Three lower bounds compared for a Coulomb-plus-quadratic potential on the half-line

(a) A particle on the half-line x > 0, with ψ(0) = 0, has H = −d²/dx² + V with V = x²/2 − 2/x (ħ²/2m = 1). E₀ is its lowest energy. Bound E₀ by a solvable potential, by a factorization and by Temple's inequality.
(b) As in (a), with V = x²/2 − 4/x.

Bounds are rounded outwards (lower ones down, upper ones up), and energy variances are rounded up. Gaps, percentages and ratios of misses come from the rounded numbers as printed.

(a) Writing ψ = xf(x) makes f a radial function in 3 dimensions, with ∇²f = f″ + 2f′/x and weight x².

The Coulomb potential V₀ = −8/(3x) has levels eₙ = −16/(9(n + 1)²). Since
  x(V − V₀ − 9/8) = x³/2 − 9x/8 + 2/3 = (1/2)x(x − 1)² + (x − 13/16)² + 5/768 ≥ 0
min–max gives E₀ ≥ −16/9 + 9/8 = −47/72.

For real W(x), integrating ‖f′ + Wf‖² by parts gives H = A†A + U, with A = d/dx + W and U = V + div W − W², where div W = W′ + 2W/x (it is enough to treat f that vanish near x = 0). As A†A ≥ 0, E₀ ≥ inf U, and a number lies under U if the difference can be written with no negative term. With W = bx + a, U = (1/2 − b²)x² − 2abx + 3b − a² + (2a − 2)/x, and inf U is largest near a = 1.00 and b = 0.380. For W = 2x/5 + 1,
  div W = 6/5 + 2/x and W² = 4x²/25 + 4x/5 + 1
  U = 17x²/50 − 4x/5 + 1/5
  U + 23/85 = 17x²/50 − 4x/5 + 8/17 = (17/50)(x − 20/17)² ≥ 0
so E₀ ≥ −23/85 > −0.271.

Let E₁ be the next level. The Coulomb potential V₀ = −6/x has levels eₙ = −9/(n + 1)². Since
  x(V − V₀ − 15/4) = x³/2 − 15x/4 + 4 = (x − 3/2)²(x/2 + 15/16) + (9/16)(x − 11/6)² ≥ 0
min–max gives E₁ ≥ −9/4 + 15/4 = 3/2. If E₁ ≥ ρ, then (H − E₀)(H − ρ) ≥ 0, so a state of mean energy η < ρ and variance σ² gives Temple's bounds η − σ²/(ρ − η) ≤ E₀ ≤ η.

For f = (1 + x)φ with φ = e^(−2x), Hf = (x³/2 + x²/2 − 4x + 2)φ. Averaging over the normalized φ², ⟨xⁿ⁺¹⟩/⟨xⁿ⟩ = (n + 3)/4, so ⟨x⟩ = 3/4, ⟨x²⟩ = 3/4, ⟨x³⟩ = 15/16, ⟨x⁴⟩ = 45/32, ⟨x⁵⟩ = 315/128 and ⟨x⁶⟩ = 315/64. Then
  ‖f‖² = ⟨x² + 2x + 1⟩ = 3/4 + 3/2 + 1 = 13/4
  (f, Hf) = ⟨x⁴/2 + x³ − 7x²/2 − 2x + 2⟩ = 45/64 + 15/16 − 21/8 − 3/2 + 2 = −31/64
  ‖Hf‖² = ⟨x⁶/4 + x⁵/2 − 15x⁴/4 − 2x³ + 18x² − 16x + 4⟩ = 315/256 + 315/256 − 675/128 − 15/8 + 27/2 − 12 + 4 = 13/16
so η = (−31/64)/(13/4) = −31/208 and σ² = (13/16)/(13/4) − (31/208)² < 0.228. Thus E₀ ≥ −31/208 − 0.228/(3/2 + 31/208) > −0.288.

So −0.271 ≤ E₀ ≤ −0.149, a gap of 6.1% of the kinetic energy (2.01). Numerically (uncertified) E₀ ≈ −0.1756. On the same scale the lower bounds −0.653, −0.271 and −0.288 miss it by 24%, 4.7% and 5.6%, and the upper by 1.3%. Here the factorization comes 0.1124/0.0954 ≈ 1.2 times closer than Temple's inequality.

(b) The Coulomb potential V₀ = −21/(5x) has levels eₙ = −441/(100(n + 1)²). Since
  x(V − V₀ − 49/96) = x³/2 − 49x/96 + 1/5 = (x − 7/12)²(x/2 + 7/12) + 13/8640 ≥ 0
min–max gives E₀ ≥ −441/100 + 49/96 = −9359/2400.

With W = bx + a, U = (1/2 − b²)x² − 2abx + 3b − a² + (2a − 4)/x, and inf U is largest near a = 2.00 and b = 0.167. For W = x/6 + 2,
  div W = 1/2 + 4/x and W² = x²/36 + 2x/3 + 4
  U = 17x²/36 − 2x/3 − 7/2
  U + 127/34 = 17x²/36 − 2x/3 + 4/17 = (17/36)(x − 12/17)² ≥ 0
so E₀ ≥ −127/34 > −3.7353.

The Coulomb potential V₀ = −6/x has levels eₙ = −9/(n + 1)². Since
  x(V − V₀ − 7/3) = x³/2 − 7x/3 + 2 = (x − 5/4)²(x/2 + 5/4) + x/96 + 3/64 ≥ 0
min–max gives E₁ ≥ −9/4 + 7/3 = 1/12 > 0.

For f = (1 + x/2)φ with φ = e^(−5x/2), (H + 4)f = (x³/4 + x²/2 − 9x/8 + 3/4)φ. Averaging over the normalized φ², ⟨xⁿ⁺¹⟩/⟨xⁿ⟩ = (n + 3)/5, so ⟨x⟩ = 3/5, ⟨x²⟩ = 12/25, ⟨x³⟩ = 12/25, ⟨x⁴⟩ = 72/125, ⟨x⁵⟩ = 504/625 and ⟨x⁶⟩ = 4032/3125. Then
  ‖f‖² = ⟨x²/4 + x + 1⟩ = 3/25 + 3/5 + 1 = 43/25
  (f, (H + 4)f) = ⟨x⁴/8 + x³/2 − x²/16 − 3x/4 + 3/4⟩ = 9/125 + 6/25 − 3/100 − 9/20 + 3/4 = 291/500
  ‖(H + 4)f‖² = ⟨x⁶/16 + x⁵/4 − 5x⁴/16 − 3x³/4 + 129x²/64 − 27x/16 + 9/16⟩ = 252/3125 + 126/625 − 9/50 − 9/25 + 387/400 − 81/80 + 9/16 = 12987/50000
so η = −4 + (291/500)/(43/25) = −3149/860 and σ² = (12987/50000)/(43/25) − (291/860)² < 0.0366. Thus E₀ ≥ −3149/860 − 0.0366/(3149/860) > −3.6717.

So −3.6717 ≤ E₀ ≤ −3.6616, a gap of 0.22% of the kinetic energy (4.58). Numerically (uncertified) E₀ ≈ −3.66668. On the same scale the lower bounds −3.8996, −3.7353 and −3.6717 miss it by 5.1%, 1.5% and 0.11%, and the upper by 0.11%. Here Temple's inequality comes 0.06862/0.00502 ≈ 14 times closer than the factorization.